Temple and Schur bounds for Fe₄ as a square

Sites 1, 2, 4 are Fe³⁺ (s = 5/2); site 3 is Fe²⁺ (s = 2). H = Σ J Sᵢ·Sⱼ over 4 bonds (model values, cm⁻¹):
J = 55 on 1–4
J = 50 on 1–2
J = −5 on 3–4
J = −4 on 2–3
Bound E(S), the lowest energy of total spin S, and find the ground state's spin.

Bounds are rounded outwards (lower ones down, upper ones up), and the squared elements w and the terms of Schur's sum are rounded up. Errors and differences come from the printed numbers.

With S(…) summing spins, H is H₀ = 50 S₁·S(2,4) − 4 S(1,2,4)·S₃ plus V = 4 S₁·S₃ + 5 S₁·S₄ − S₃·S₄. If S(2,4) and S(1,2,4) have spins a and b, H₀ has Kambe's levels ε = −25 a(a+1) + 27 b(b+1) − 2 S(S+1) − 206.75. Piece by piece,
  4 S₁·S(3,4) ≥ −4×(5/2)×(9/2 + 1) = −55
  S₁·S₄ ≥ −(5/2)×(5/2 + 1) = −8.75
  −S₃·S₄ ≥ −2×(5/2) = −5
Pairs in several pieces get their full J: 4 + 1 = 5 on 1–4. So V ≥ −55 − 8.75 − 5 = −68.75.

By Weyl, a sector's nth level is at least its nth ε − 68.75; ρ is this bound for n = 2. Its first Kambe state has ⟨H⟩ = η ≥ E, where each bond of V adds J × projection factors × the dot product of the groups it joins. V's squared elements w to other states follow from 6j symbols, and only nonzero ones are listed. Temple gives E ≥ η − Σw/(ρ − η) if η < ρ. The Schur complement gives E ≥ L if L < ρ and Σ w/(ε − 68.75 − L) ≤ η − L.

S = 9/2, 20 multiplets: (a, b) = (5, 5/2) at ε = −770, (5, 7/2) at −581, (4, 5/2) at −520, (5, 9/2) at −338, …
  η = −770 + 4×(−5/7)×5 + 5×(1/2)×(−15) − 1×(6/7)×5 = −11565/14, between −826.072 and −826.071, and ρ = −649.75.
  To (5, 7/2) at −581: w = (2×4 + 1)²×495/196 < 204.6
  To (4, 5/2) at −520: w = (7×5 − 4×1)²×275/7056 < 37.46
  To (4, 7/2) at −331: w < 0.03118
  Temple: E ≥ −826.072 − 242.09118/176.321 ≥ −827.45.
  Schur: L = −827.39 works, as 204.6/177.64 + 37.46/238.64 + 0.03118/427.64 ≤ 1.152 + 0.157 + 0.001 = 1.31 ≤ 1.318.

S = 7/2, 22 multiplets: (a, b) = (5, 5/2) at ε = −752, (4, 3/2) at −637, (5, 7/2) at −563, (4, 5/2) at −502, …
  η = −752 + 4×(−5/7)×(1/2) + 5×(1/2)×(−15) − 1×(6/7)×(1/2) = −11079/14, between −791.358 and −791.357, and ρ = −705.75.
  To (4, 3/2) at −637: w < 3.667
  To (5, 7/2) at −563: w = (2×4 + 1)²×1125/392 < 232.5
  To (4, 5/2) at −502: w = (35×5 − 2×1)²×11/7056 < 46.66
  To (4, 7/2) at −313: w < 0.03544
  Temple: E ≥ −791.358 − 282.86244/85.607 ≥ −794.67.
  Schur: L = −793.06 works, as 3.667/87.31 + 232.5/161.31 + 46.66/222.31 + 0.03544/411.31 ≤ 0.042 + 1.442 + 0.21 + 0.001 = 1.695 ≤ 1.702.

S = 5/2, 21 multiplets: (a, b) = (5, 5/2) at ε = −738, (4, 3/2) at −623, (5, 7/2) at −549, (3, 1/2) at −504, …
  η = −738 + 4×(−5/7)×(−3) + 5×(1/2)×(−15) − 1×(6/7)×(−3) = −10701/14, between −764.3572 and −764.3571, and ρ = −691.75.
  To (4, 3/2) at −623: w < 3.6667
  To (5, 7/2) at −549: w = (2×4 + 1)²×405/196 < 167.38
  To (4, 5/2) at −488: w = (35×5 + 12×1)²×11/7056 < 54.516
  To (4, 7/2) at −299: w < 0.025511
  Temple: E ≥ −764.3572 − 225.588211/72.6071 ≥ −767.47.
  Schur: L = −765.8 works, as 3.6667/74.05 + 167.38/148.05 + 54.516/209.05 + 0.025511/398.05 ≤ 0.0496 + 1.1306 + 0.2608 + 0.0001 = 1.4411 ≤ 1.4428.

S = 3/2, 17 multiplets: (a, b) = (5, 5/2) at ε = −728, (4, 3/2) at −613, (5, 7/2) at −539, (3, 1/2) at −494, …
  η = −728 + 4×(−5/7)×(−11/2) + 5×(1/2)×(−15) − 1×(6/7)×(−11/2) = −10431/14, between −745.072 and −745.071, and ρ = −681.75.
  To (4, 3/2) at −613: w < 2.139
  To (5, 7/2) at −539: w = (2×4 + 1)²×45/49 < 74.39
  To (4, 5/2) at −478: w = (35×5 + 22×1)²×11/7056 < 60.51
  To (4, 7/2) at −289: w < 0.01134
  Temple: E ≥ −745.072 − 137.05034/63.321 ≥ −747.24.
  Schur: L = −745.95 works, as 2.139/64.2 + 74.39/138.2 + 60.51/199.2 + 0.01134/388.2 ≤ 0.034 + 0.539 + 0.304 + 0.001 = 0.878 ≤ 0.878.

Diagonalization certifies −827.16576 ≤ E(9/2) ≤ −827.16575. Errors from that upper end, relative to η − E ≈ −826.071 + 827.16575 = 1.09475, with Schur and Ritz keeping the lowest Kambe states exactly:
  Weyl: ≥ −838.75 (1058%)
  Temple: ≥ −827.45 (26%)
  1 state: ≥ −827.39 (20%), ≤ −826.071 (100%)
  2 states: ≥ −827.188 (2.0%), ≤ −827.02 (13%)
  3 states: ≥ −827.16627 (0.047%), ≤ −827.1614 (0.40%)
  5 states: ≥ −827.16578 (<0.01%), ≤ −827.16561 (0.013%)
Second-order perturbation theory, −826.071 − 204.6/189 − 37.46/250 − 0.03118/439 ≈ −827.30, is too low by 12% of η − E.

For other spins Weyl gives E(1/2) ≥ −790.75 from (5, 5/2), E(11/2) ≥ −671.75 from (5, 7/2), E(13/2) ≥ −454.75 from (5, 9/2), and no less for the rest. So S = 9/2 is lowest, by between −793.06 + 827.16575 = 34.10575 and −791.357 + 827.16576 = 35.80876 cm⁻¹.